BH₃⁷⁺ as an irregular cluster: a lower bound from the local energy, built term by term

An electron moves around these fixed nuclei, with positions (x, y, z) in bohr:
  1: charge 5 at (0, 0.01, 0)
  2: charge 1 at (0.42, −0.16, 0.1)
  3: charge 1 at (−0.09, −0.34, 0.12)
  4: charge 1 at (0.19, −0.47, −0.02)
E is the ground-state energy. In atomic units, without the constant repulsion between the nuclei, H = −∇²/2 + V, where V is the sum over the nuclei of −(charge)/(distance from the nucleus). Write Δ for ∇².
A variational calculation with many Gaussians gives E ≈ −19.258 (computed). The task is to prove a lower bound without a basis set.

Terms that are alike share a coefficient, and are written as sums:
  Σ is over all the nuclei
  Σ_A is over nucleus 1
  Σ_B is over nucleus 2
  Σ_C is over nucleus 3
  Σ_D is over nucleus 4
  Σ_K is over the pair (3, 4), 0.34 apart
  Σ_L is over the pair (1, 3), 0.38 apart
  Σ_O is over the pair (1, 4), 0.52 apart
  Σ_P is over the pair (2, 3), 0.54 apart
  Σ_T is over the triple (1, 3, 4)
  Σ_U is over the triple (2, 3, 4)
Inside a sum, a, b and d are the electron's distances from the first, second and third nucleus. So |∇a| = 1 and Δa = 2/a, and c = ∇a·∇b is the cosine of the angle between the directions to the two nuclei. Also r² = x² + y² + z².

The local energy of φ = exp(−S) is
  W = Hφ/φ = V + ΔS/2 − |∇S|²/2.
For any state ψ, integration by parts gives ⟨ψ|H − W|ψ⟩ = ∫|∇ψ − ψ∇φ/φ|²/2 ≥ 0, so E ≥ inf W (Barta's inequality). Here S must be finite inside the region. It may have cusps, but no kink across a surface, which would add a delta function to W. W is concave in the coefficients of S, so optimizing them is a convex problem with one constraint for each configuration, and only a few constraints are active. Adding a multiple of f to S changes W at the rate Δf/2 − ∇S·∇f. It can raise the best bound by at most its coefficient times the sum of these rates, weighted by the active constraints' Lagrange multipliers. Limits are for ε → 0⁺. Where W diverges, the constraint is that its leading coefficient is not negative, and the rates are those of that coefficient. The rates use the printed coefficients. Multipliers and optimized values are only computed. The multipliers add up to 1, apart from those where W diverges, and negligible ones are left out. “Proved” means that W ≥ the bound was verified for all configurations by interval arithmetic on boxes, with 1/r as a coordinate far away, and with each pole bounded through its coefficient. Proved bounds are rounded down, and the gaps and their percentages come from the bounds and E as printed.

Start with S = α Σ_A(a) + β Σ_B(a) + γ Σ_C(a) + δ Σ_D(a), a product of orbitals on all the nuclei. W's poles at the nuclei must not be negative, so α ≥ 5, β ≥ 1, γ ≥ 1 and δ ≥ 1. But far away all the ∇a are parallel, so |∇S|² tends to at least 64, and the best bound is only −32. S needs each cusp only near its own nucleus.

Each new term comes from a scan of simple ones, with additive constants sized from the variational calculation. Every candidate in turn is added, with all the coefficients roughly optimized, and one is picked by how close its bound comes to the computed E, with a penalty for a long formula. The other candidates shown are sampled afterwards, favouring those that gain, but leaving out any that beat it or nearly tie. Pairs of the candidates shown are tried too, though some may be skipped. A pair is kept only if it looks clearly better than those tried that include the term picked and have no tiny coefficient. The search also tries dropping a term that it added earlier, or changing any additive constant in it. These tries are reported only when they are adopted.

Round 1. About 440 candidates are tried for a term ηf, including these:
  f = √(0.05 + r²), Δf = 3/√(0.05 + r²) − r²/((0.05 + r²)√(0.05 + r²)).
  f = Σ_L(ln(0.2 + (a − b)²)), Δf = Σ_L(4(a − b)/(a(0.2 + (a − b)²)) − 4(a − b)/(b(0.2 + (a − b)²)) + 4(1 − c)/(0.2 + (a − b)²) + 8(a − b)²(c − 1)/(0.2 + (a − b)²)²).
  f = Σ_O((a − b)³), Δf = Σ_O(−6a²/b + 30a + 6b²/a − 30b − 12ac + 12bc).
  f = ln(5 Σ_A(exp(−4a)) + Σ_B(exp(−4a)) + Σ_C(exp(−4a)) + Σ_D(exp(−4a))).
  f = Σ_L(a/(0.3 + b)), Δf = Σ_L(2/(a(0.3 + b)) − 2a/(b(0.3 + b)²) − 2c/(0.3 + b)² + 2a/(0.3 + b)³).
  f = Σ_T(abd/(a + b + d)³).
  f = Σ_K((a − b)²), Δf = Σ_K(12 − 4a/b − 4b/a − 4c).
With all the coefficients optimized again:
  f | best η | bound
  √(0.05 + r²) | −0.28 | −29.9
  Σ_L(ln(0.2 + (a − b)²)) | −0.27 | −25.9
  Σ_O((a − b)³) | no gain (meaning under about 1% of what is left to gain)
  ln(5 Σ_A(exp(−4a)) + Σ_B(exp(−4a)) + Σ_C(exp(−4a)) + Σ_D(exp(−4a))) | −0.64 | −19.8
  Σ_L(a/(0.3 + b)) | −0.47 | −26.1
  Σ_T(abd/(a + b + d)³) | 6.8 | −24.7
  Σ_K((a − b)²) | −0.62 | −26.5
Keep ln(5 Σ_A(exp(−4a)) + Σ_B(exp(−4a)) + Σ_C(exp(−4a)) + Σ_D(exp(−4a))), so that S = α Σ_A(a) + β Σ_B(a) + γ Σ_C(a) + δ Σ_D(a) + η ln(5 Σ_A(exp(−4a)) + Σ_B(exp(−4a)) + Σ_C(exp(−4a)) + Σ_D(exp(−4a))).
With η = −0.64, δ = 0.1, γ = 0.2, β = 0.14 and α = 2.76, E ≥ −19.82 is proved, which leaves a gap of 0.56 to the computed E.
At the optimum, the active constraints are:
  (1) (0.12, −0.22, 0.24), 0.27 from nucleus 3: multiplier 0.5
  (2) (−0.05, 0.11, −0.03), 0.12 from nucleus 1: multiplier 0.36
  (3) (0.04, −0.18, −0.19), 0.27 from nucleus 1: multiplier 0.14

Round 2. About 430 candidates are tried for a term ζf, including these:
  f = Σ_K(ln(0.2 + (a − b)²)), Δf = Σ_K(4(a − b)/(a(0.2 + (a − b)²)) − 4(a − b)/(b(0.2 + (a − b)²)) + 4(1 − c)/(0.2 + (a − b)²) + 8(a − b)²(c − 1)/(0.2 + (a − b)²)²).
  f = ln(0.03 Σ_A(exp(−4a)) + Σ_B(exp(−4a)) + Σ_C(exp(−4a)) + Σ_D(exp(−4a))).
  f = Σ_O(a/(1 + b)), Δf = Σ_O(2/(a(1 + b)) − 2a/(b(1 + b)²) − 2c/(1 + b)² + 2a/(1 + b)³).
  f = Σ_O((a − b)⁴), Δf = Σ_O(8(a − b)³/a − 8(a − b)³/b + 24(1 − c)(a − b)²).
With all the coefficients optimized again:
  f | rates at (1), (2), (3) | weighted sum | best ζ | bound
  Σ_K(ln(0.2 + (a − b)²)) | 4.6, −0.39, 4.1 | 2.7 | 0.022 | −19.75
  ln(0.03 Σ_A(exp(−4a)) + Σ_B(exp(−4a)) + Σ_C(exp(−4a)) + Σ_D(exp(−4a))) | −3.1, 13, −2.4 | 2.8 | 0.039 | −19.69
  Σ_O(a/(1 + b)) | −1.44, 1.65, −1.03 | −0.27 | −0.77 | −19.59
  Σ_O((a − b)⁴) | 0.0025, −3.6, 0.16 | −1.3 | −0.11 | −19.73
Keep Σ_O(a/(1 + b)), so that S = α Σ_A(a) + β Σ_B(a) + γ Σ_C(a) + δ Σ_D(a) + η ln(5 Σ_A(exp(−4a)) + Σ_B(exp(−4a)) + Σ_C(exp(−4a)) + Σ_D(exp(−4a))) + ζ Σ_O(a/(1 + b)).
With ζ = −0.77, η = −0.53, δ = 0.07, γ = 0.2, β = 0.16 and α = 3.604, E ≥ −19.59 is proved, which leaves a gap of 0.33.
At the optimum, the active constraints are:
  (1) (0.1, −0.21, 0.27), 0.27 from nucleus 3: multiplier 0.547
  (2) (−0.03, 0.07, −0.05), 0.084 from nucleus 1: multiplier 0.24
  (3) (0.52, −1.06, 0.15), 0.70 from nucleus 4: multiplier 0.11
  (4) (0.06, −0.15, −0.11), 0.20 from nucleus 1: multiplier 0.1
  (5) (−0.08, −0.46, 0.16), 0.13 from nucleus 3: multiplier 0.003

Round 3. About 430 candidates are tried for a term κf, including these:
  f = Σ_L((a − b)⁴), Δf = Σ_L(8(a − b)³/a − 8(a − b)³/b + 24(1 − c)(a − b)²).
  f = Σ_L(ln(0.2 + ab)), Δf = Σ_L(2a/(b(0.2 + ab)) + 2b/(a(0.2 + ab)) + 2c/(0.2 + ab) − a²/(0.2 + ab)² − b²/(0.2 + ab)² − 2abc/(0.2 + ab)²).
  f = ln(Σ_A(exp(−10a)) + Σ_B(exp(−10a)) + 0.5 Σ_C(exp(−10a)) + Σ_D(exp(−10a))).
  f = z/(0.05 + r²)², Δf = 24r²z/(0.05 + r²)⁴ − 20z/(0.05 + r²)³.
  f = Σ_K(1/(0.05 + ab)), Δf = Σ_K(−2a/(b(0.05 + ab)²) − 2b/(a(0.05 + ab)²) − 2c/(0.05 + ab)² + 2a²/(0.05 + ab)³ + 2b²/(0.05 + ab)³ + 4abc/(0.05 + ab)³).
  f = Σ_P(1/(a + b)), Δf = Σ_P(−2/(a(a + b)²) − 2/(b(a + b)²) + 4(1 + c)/(a + b)³).
With all the coefficients optimized again:
  f | rates at (1), (2), (3), (4), (5) | weighted sum | best κ | bound
  Σ_L((a − b)⁴) | 0.054, −1.4, −0.0014, 0.21, −1.3 | −0.29 | −0.18 | −19.56
  Σ_L(ln(0.2 + ab)) | −0.16, 12, −8.4, 1.3, 4.9 | 2.0 | 0.065 | −19.50
  ln(Σ_A(exp(−10a)) + Σ_B(exp(−10a)) + 0.5 Σ_C(exp(−10a)) + Σ_D(exp(−10a))) | 25, −60, 46, 16, −7.3 | 5.9 | 0.0095 | −19.54
  z/(0.05 + r²)² | 130, 2500, 1.0, 600, 42 | 730 | 0.000061 | −19.56
  Σ_K(1/(0.05 + ab)) | 27, 52, 20, −32, 28 | 26 | 0.00060 | −19.57
  Σ_P(1/(a + b)) | −3.4, 8.3, 3.3, −2.7, 6.2 | 0.24 | no gain
Keep Σ_L(ln(0.2 + ab)), so that S = α Σ_A(a) + β Σ_B(a) + γ Σ_C(a) + δ Σ_D(a) + η ln(5 Σ_A(exp(−4a)) + Σ_B(exp(−4a)) + Σ_C(exp(−4a)) + Σ_D(exp(−4a))) + ζ Σ_O(a/(1 + b)) + κ Σ_L(ln(0.2 + ab)).
With κ = 0.07, ζ = −0.77, η = −0.49, δ = 0.1, γ = 0.17, β = 0.14 and α = 3.62, E ≥ −19.52 is proved, which leaves a gap of 0.26.
At the optimum, the active constraints are:
  (1) (0.15, −0.12, 0.3), 0.34 from nucleus 2: multiplier 0.454
  (2) (−0.08, 0.02, −0.05), 0.095 from nucleus 1: multiplier 0.26
  (3) (0.55, −0.39, 0.17), 0.27 from nucleus 2: multiplier 0.16
  (4) (0.02, −0.12, −0.06), 0.14 from nucleus 1: multiplier 0.12
  (5) (0.42, −0.86, 0.19), 0.50 from nucleus 4: multiplier 0.006

Round 4. About 430 candidates are tried for a term νf, including these:
  f = ln(Σ_A(exp(−6a)) + Σ_B(exp(−6a)) + 1.5 Σ_C(exp(−6a)) + Σ_D(exp(−6a))).
  f = Σ_L(ln(a² + b²)), Δf = Σ_L(12/(a² + b²) − 4a²/(a² + b²)² − 4b²/(a² + b²)² − 8abc/(a² + b²)²).
  f = 1/Σ(a), for which, with m for the sum, ∇m = Σ((1)∇a), Δm = Σ(2/a) and Δf = 2|∇m|²/m³ − Δm/m².
  f = ln(Σ(1/(1 + a))), for which, with m for the sum, ∇m = Σ((−1/(1 + a)²)∇a), Δm = Σ(2/(1 + a)³ − 2/(a(1 + a)²)) and Δf = Δm/m − |∇m|²/m².
  f = Σ_K(ln(0.05 + ab)), Δf = Σ_K(2a/(b(0.05 + ab)) + 2b/(a(0.05 + ab)) + 2c/(0.05 + ab) − a²/(0.05 + ab)² − b²/(0.05 + ab)² − 2abc/(0.05 + ab)²).
With all the coefficients optimized again:
  f | rates at (1), (2), (3), (4), (5) | weighted sum | best ν | bound
  ln(Σ_A(exp(−6a)) + Σ_B(exp(−6a)) + 1.5 Σ_C(exp(−6a)) + Σ_D(exp(−6a))) | 9.8, −18, 15, −6.3, 24 | 1.6 | 0.017 | −19.479
  Σ_L(ln(a² + b²)) | −9.07, 6.60, −12.7, 35.1, −11.5 | −0.29 | no gain
  1/Σ(a) | 2.2, 2.4, 3.9, −7.6, 2.5 | 1.3 | 0.0081 | −19.492
  ln(Σ(1/(1 + a))) | 0.43, −0.52, 1.8, −2.3, 2.6 | 0.088 | 0.51 | −19.460
  Σ_K(ln(0.05 + ab)) | −3.0, −3.7, −10, 17, −13 | −2.0 | −0.014 | −19.478
Keep ln(Σ(1/(1 + a))), so that S = α Σ_A(a) + β Σ_B(a) + γ Σ_C(a) + δ Σ_D(a) + η ln(5 Σ_A(exp(−4a)) + Σ_B(exp(−4a)) + Σ_C(exp(−4a)) + Σ_D(exp(−4a))) + ζ Σ_O(a/(1 + b)) + κ Σ_L(ln(0.2 + ab)) + ν ln(Σ(1/(1 + a))).
With ν = 0.5, κ = 0.07, ζ = −0.55, η = −0.53, δ = 0.17, γ = 0.24, β = 0.224 and α = 3.482, E ≥ −19.47 is proved, which leaves a gap of 0.21.
At the optimum, the active constraints with the largest multipliers are:
  (1) (−0.08, 0.05, −0.02), 0.092 from nucleus 1: multiplier 0.245
  (2) (0.28, 0.19, 0), 0.33 from nucleus 1: multiplier 0.23
  (3) (0.16, −0.2, 0.24), 0.30 from nucleus 2: multiplier 0.19
  (4) (0.03, −0.19, 0), 0.20 from nucleus 1: multiplier 0.19

Round 5. About 420 candidates are tried for a term τf, including these:
  f = ln(2 Σ_A(exp(−10a)) + Σ_B(exp(−10a)) + Σ_C(exp(−10a)) + Σ_D(exp(−10a))).
  f = Σ_K(ab/(a + b)), Δf = Σ_K(2a/(b(a + b)) + 2b/(a(a + b)) + 2c/(a + b) − 2a(2 + c)/(a + b)² − 2b(2 + c)/(a + b)² + 4ab(1 + c)/(a + b)³).
  f = Σ_P(a/(0.1 + b)), Δf = Σ_P(2/(a(0.1 + b)) − 2a/(b(0.1 + b)²) − 2c/(0.1 + b)² + 2a/(0.1 + b)³).
  f = Σ_K((a − b)⁴), Δf = Σ_K(8(a − b)³/a − 8(a − b)³/b + 24(1 − c)(a − b)²).
  f = Σ_U(1/(a + b + d)).
  f = x/(0.05 + r²)², Δf = 24r²x/(0.05 + r²)⁴ − 20x/(0.05 + r²)³.
With all the coefficients optimized again:
  f | best τ | bound
  ln(2 Σ_A(exp(−10a)) + Σ_B(exp(−10a)) + Σ_C(exp(−10a)) + Σ_D(exp(−10a))) | 0.010 | −19.416
  Σ_K(ab/(a + b)) | −0.074 | −19.450
  Σ_P(a/(0.1 + b)) | 0.0013 | −19.458
  Σ_K((a − b)⁴) | 0.34 | −19.455
  Σ_U(1/(a + b + d)) | no gain
  x/(0.05 + r²)² | 0.000086 | −19.438
Keep ln(2 Σ_A(exp(−10a)) + Σ_B(exp(−10a)) + Σ_C(exp(−10a)) + Σ_D(exp(−10a))), so that S = α Σ_A(a) + β Σ_B(a) + γ Σ_C(a) + δ Σ_D(a) + η ln(5 Σ_A(exp(−4a)) + Σ_B(exp(−4a)) + Σ_C(exp(−4a)) + Σ_D(exp(−4a))) + ζ Σ_O(a/(1 + b)) + κ Σ_L(ln(0.2 + ab)) + ν ln(Σ(1/(1 + a))) + τ ln(2 Σ_A(exp(−10a)) + Σ_B(exp(−10a)) + Σ_C(exp(−10a)) + Σ_D(exp(−10a))).
With τ = 0.01, ν = 0.5, κ = 0.066, ζ = −0.53, η = −0.59, δ = 0.16, γ = 0.23, β = 0.211 and α = 3.364, E ≥ −19.422 is proved, which leaves a gap of 0.16.

In all, S = 3.364 Σ_A(a) + 0.211 Σ_B(a) + 0.23 Σ_C(a) + 0.16 Σ_D(a) − 0.59 ln(5 Σ_A(exp(−4a)) + Σ_B(exp(−4a)) + Σ_C(exp(−4a)) + Σ_D(exp(−4a))) − 0.53 Σ_O(a/(1 + b)) + 0.066 Σ_L(ln(0.2 + ab)) + 0.5 ln(Σ(1/(1 + a))) + 0.01 ln(2 Σ_A(exp(−10a)) + Σ_B(exp(−10a)) + Σ_C(exp(−10a)) + Σ_D(exp(−10a)))
gives E ≥ −19.422. The gap is 0.85% of the binding energy, −E.